He⁺ in a cavity of radius 2.5 and in an electric field of 0.2, m = 1: a lower bound from the local energy, built term by term

An electron moves at distance r from a nucleus of charge 2 fixed at the origin. An electric field of 0.2 is parallel to z. A hard wall confines it to r ≤ 2.5. E is the lowest level with angular momentum 1 about the z axis. In atomic units
  H = −∇²/2 + V, with V = z/5 − 2/r.
A large variational calculation gives E ≈ 0.01838 (computed). The task is to prove a lower bound without a basis set.

The configurations are |z| ≤ r with r ≤ 2.5. The lowest state is unique and has no nodes beyond those that its symmetry forces, so it is χ times a function of r and z, where χ = x + iy. As ∇²χ = 0, ∇²(χf) = χΔf, where Δf = ∇²f + 2∇χ·∇f/χ. Then
  |∇r|² = 1, |∇z|² = 1, ∇r·∇z = z/r, Δr = 4/r, Δz = 0.

The local energy of φ = χ exp(−S) is
  W = Hφ/φ = V + ΔS/2 − |∇S|²/2.
For any state ψ of this form, integration by parts gives ⟨ψ|H − W|ψ⟩ = ∫|∇ψ − ψ∇φ/φ|²/2 ≥ 0, so E ≥ inf W (Barta's inequality). Here S must be finite inside the region. It may have cusps, but no kink across a surface, which would add a delta function to W. W is concave in the coefficients of S, so optimizing them is a convex problem with one constraint for each configuration, and only a few constraints are active. Adding a multiple of f to S changes W at the rate Δf/2 − ∇S·∇f. It can raise the best bound by at most its coefficient times the sum of these rates, weighted by the active constraints' Lagrange multipliers. Limits are for ε → 0⁺. Where W diverges, the constraint is that its leading coefficient is not negative, and the rates are those of that coefficient. The rates use the printed coefficients. Multipliers and optimized values are only computed. The multipliers add up to 1, apart from those where W diverges, and negligible ones are left out. “Proved” means that W ≥ the bound, with its denominators cleared, was verified rigorously for all configurations by Bernstein subdivision. Proved bounds are rounded down, and the gaps and their percentages come from the bounds and E as printed.

Start with S = αr + βz + γ ln(2.5 − r), for which
  W = 2(α − 1)/r − β²/2 + z/5 − 2γ/(r(2.5 − r)) − γ/(2(2.5 − r)²) − (α − γ/(2.5 − r))²/2 − βz(α − γ/(2.5 − r))/r.
With γ = −0.99, β = 0.17 and α = 0.69, E ≥ −0.039 is proved, which leaves a gap of 0.057 to the computed E.
At the optimum, the active constraints are:
  (1) r = 1.49, z = −1.49 (along −z): multiplier 0.54
  (2) r = 1, z = 1 (along +z): multiplier 0.44
  (3) r = 2.34, z = 2.34 (along +z): multiplier 0.02
Constraint (1) lies on z = −r, where
  W = 2(α − 1)/r − r/5 − 4γ/(r(5 − 2r)) − 2γ/(5 − 2r)² − (α − β − 2γ/(5 − 2r))²/2.

Each new term comes from a scan of simple ones, with constants sized from the variational wave function. Every candidate in turn is added, with all the coefficients roughly optimized, and one is picked by how much of the gap it closes, with a penalty for a long Δf. The other candidates shown are sampled afterwards, favouring those that gain, but leaving out any that beat it or nearly tie. Pairs of the candidates shown are tried too, though some may be skipped. A pair is kept only if it looks clearly better than those tried that include the term picked and have no tiny coefficient. The search also tries dropping a term that it added earlier, or changing any constant in it. These tries are reported only when they are adopted.

Round 1. About 45 candidates are tried for a term δf, including these:
  f = r² − z², Δf = 8.
  f = r³z, Δf = 24rz.
  f = ln(1 + r), Δf = 4/(r(1 + r)) − 1/(1 + r)².
  f = z²/r, Δf = 2/r − 6z²/r³.
With all the coefficients optimized again:
  f | rates at (1), (2), (3) | weighted sum | best δ | bound
  r² − z² | 4, 4, 4 | 4 | 0.015 | −0.023
  r³z | −6.8, 5.9, −300 | −7.1 | −0.00095 | −0.032
  ln(1 + r) | −0.14, 0.12, −1.9 | −0.061 | −0.16 | −0.028
  z²/r | −2.8, −3.5, −7.9 | −3.2 | −0.0040 | −0.028
Keep r² − z², so that S = αr + βz + γ ln(2.5 − r) + δ(r² − z²).
With δ = 0.01, γ = −0.999, β = 0.17 and α = 0.65, E ≥ −0.026 is proved, which leaves a gap of 0.044.
At the optimum, the active constraints are:
  (1) r = 1.36, z = −0.2 (at 98° to +z): multiplier 0.96993
  (2) r = 0.6, z = 0.6 (along +z): multiplier 0.03
  (3) r = 2.49, z = 2.49 (along +z): multiplier 0.00007
Constraint (2) lies on z = r, where
  W = 2(α − 1)/r + 4δ + r/5 − 4γ/(r(5 − 2r)) − 2γ/(5 − 2r)² − (α + β − 2γ/(5 − 2r))²/2.

Round 2. About 40 candidates are tried for a term ηf, including these:
  f = ln(5 + r² − z²), Δf = 8/(5 + r² − z²) − 4r²/(5 + r² − z²)² + 4z²/(5 + r² − z²)².
  f = r³, Δf = 18r.
  f = z²/(5 + r²), Δf = 2/(5 + r²) − 18z²/(5 + r²)² + 8r²z²/(5 + r²)³.
  f = z/(0.5 + r), Δf = 2z/(0.5 + r)³ − 6z/(r(0.5 + r)²).
With all the coefficients optimized again:
  f | rates at (1), (2), (3) | weighted sum | best η | bound
  ln(5 + r² − z²) | −0.098, 0.8, 0.8 | −0.071 | −0.16 | −0.016
  r³ | 3.8, 3.9, −1900 | 3.7 | 0.0064 | −0.012
  z²/(5 + r²) | 0.14, −0.20, −20 | 0.13 | 0.12 | −0.017
  z/(0.5 + r) | 0.037, −2.6, −5.9 | −0.043 | no gain (meaning under about 1% of what is left to gain)
Keep r³, so that S = αr + βz + γ ln(2.5 − r) + δ(r² − z²) + ηr³.
With η = 0.006, δ = 0.01, γ = −0.98, β = 0.16 and α = 0.647, E ≥ −0.013 is proved, which leaves a gap of 0.031.
At the optimum, the active constraints are:
  (1) r = 1.56, z = −0.57 (at 111° to +z): multiplier 0.79
  (2) r = 0.54, z = 0.54 (along +z): multiplier 0.19
  (3) r = 2.32, z = 1.82 (at 38° to +z): multiplier 0.02

Round 3. About 40 candidates are tried for a term ζf, including these:
  f = z/(0.5 + r²), Δf = 8r²z/(0.5 + r²)³ − 14z/(0.5 + r²)².
  f = ln(1 + r).
  f = ln(0.5 + r − z), Δf = 4/(r(0.5 + r − z)) − 2/(0.5 + r − z)² + 2z/(r(0.5 + r − z)²).
  f = z²/r.
  f = r²z, Δf = 14z.
With all the coefficients optimized again:
  f | rates at (1), (2), (3) | weighted sum | best ζ | bound
  z/(0.5 + r²) | 0.054, −5.2, 0.52 | −0.93 | −0.014 | −0.002
  ln(1 + r) | −0.240, 1.34, −1.69 | 0.031 | 0.15 | −0.010
  ln(0.5 + r − z) | −0.54, 7.4, −0.67 | 0.97 | 0.015 | −0.006
  z²/r | 0.27, −5.0, −4.3 | −0.82 | −0.0071 | −0.008
  r²z | 0.19, 2.6, −68 | −0.72 | −0.0016 | −0.011
Keep z/(0.5 + r²), so that S = αr + βz + γ ln(2.5 − r) + δ(r² − z²) + ηr³ + ζz/(0.5 + r²).
With ζ = −0.014, η = 0.01, δ = 0.01, γ = −0.96, β = 0.159 and α = 0.63, E ≥ −0.004 is proved, which leaves a gap of 0.022.
At the optimum, the active constraints are:
  (1) r = 1.41, z = −0.52 (at 112° to +z): multiplier 0.69
  (2) r = 0.73, z = 0.07 (at 84° to +z): multiplier 0.23
  (3) r = 2.21, z = 1.38 (at 51° to +z): multiplier 0.08

Round 4. About 40 candidates are tried for a term κf, including these:
  f = z², Δf = 2.
  f = z³/(5 + r)³, Δf = 6z/(5 + r)³ − 30z³/(r(5 + r)⁴) + 12z³/(5 + r)⁵.
  f = z³/r², Δf = 6z/r² − 14z³/r⁴.
  f = rz², Δf = 2r + 8z²/r.
  f = z²/(5 + r)², Δf = 2/(5 + r)² − 16z²/(r(5 + r)³) + 6z²/(5 + r)⁴.
  f = z/(5 + r), Δf = 2z/(5 + r)³ − 6z/(r(5 + r)²).
  f = r³z.
With all the coefficients optimized again:
  f | rates at (1), (2), (3) | weighted sum | best κ | bound
  z² | 0.56, 0.96, −6.5 | 0.087 | 0.0066 | −0.0021
  z³/(5 + r)³ | −0.0042, 0.0011, −0.024 | −0.0046 | −0.65 | −0.0003
  z³/r² | −0.52, 0.38, −1.0 | −0.35 | −0.0031 | −0.0016
  rz² | 1.1, 0.72, −19 | −0.60 | −0.0026 | −0.0016
  z²/(5 + r)² | 0.011, 0.029, −0.098 | 0.0064 | 0.32 | −0.0005
  z/(5 + r) | 0.072, −0.051, −0.30 | 0.014 | 0.78 | 0.0032
  r³z | −2.8, 0.38, −78 | −8.1 | −0.0022 | 0.0115
Keep r³z, so that S = αr + βz + γ ln(2.5 − r) + δ(r² − z²) + ηr³ + ζz/(0.5 + r²) + κr³z.
With κ = −0.0022, ζ = −0.023, η = 0.009, δ = 0.002, γ = −0.9949, β = 0.1703 and α = 0.636, E ≥ 0.0112 is proved, which leaves a gap of 0.0072.

In all, S = 0.636r + 0.1703z − 0.9949 ln(2.5 − r) + 0.002(r² − z²) + 0.009r³ − 0.023z/(0.5 + r²) − 0.0022r³z
gives E ≥ 0.0112. The gap is 13% of the first one. Optimized, all the terms give 0.0115, and leaving out one that was added earlier would give:
  without r² − z²: 0.0064
  without r³: −0.017
  without z/(0.5 + r²): −0.007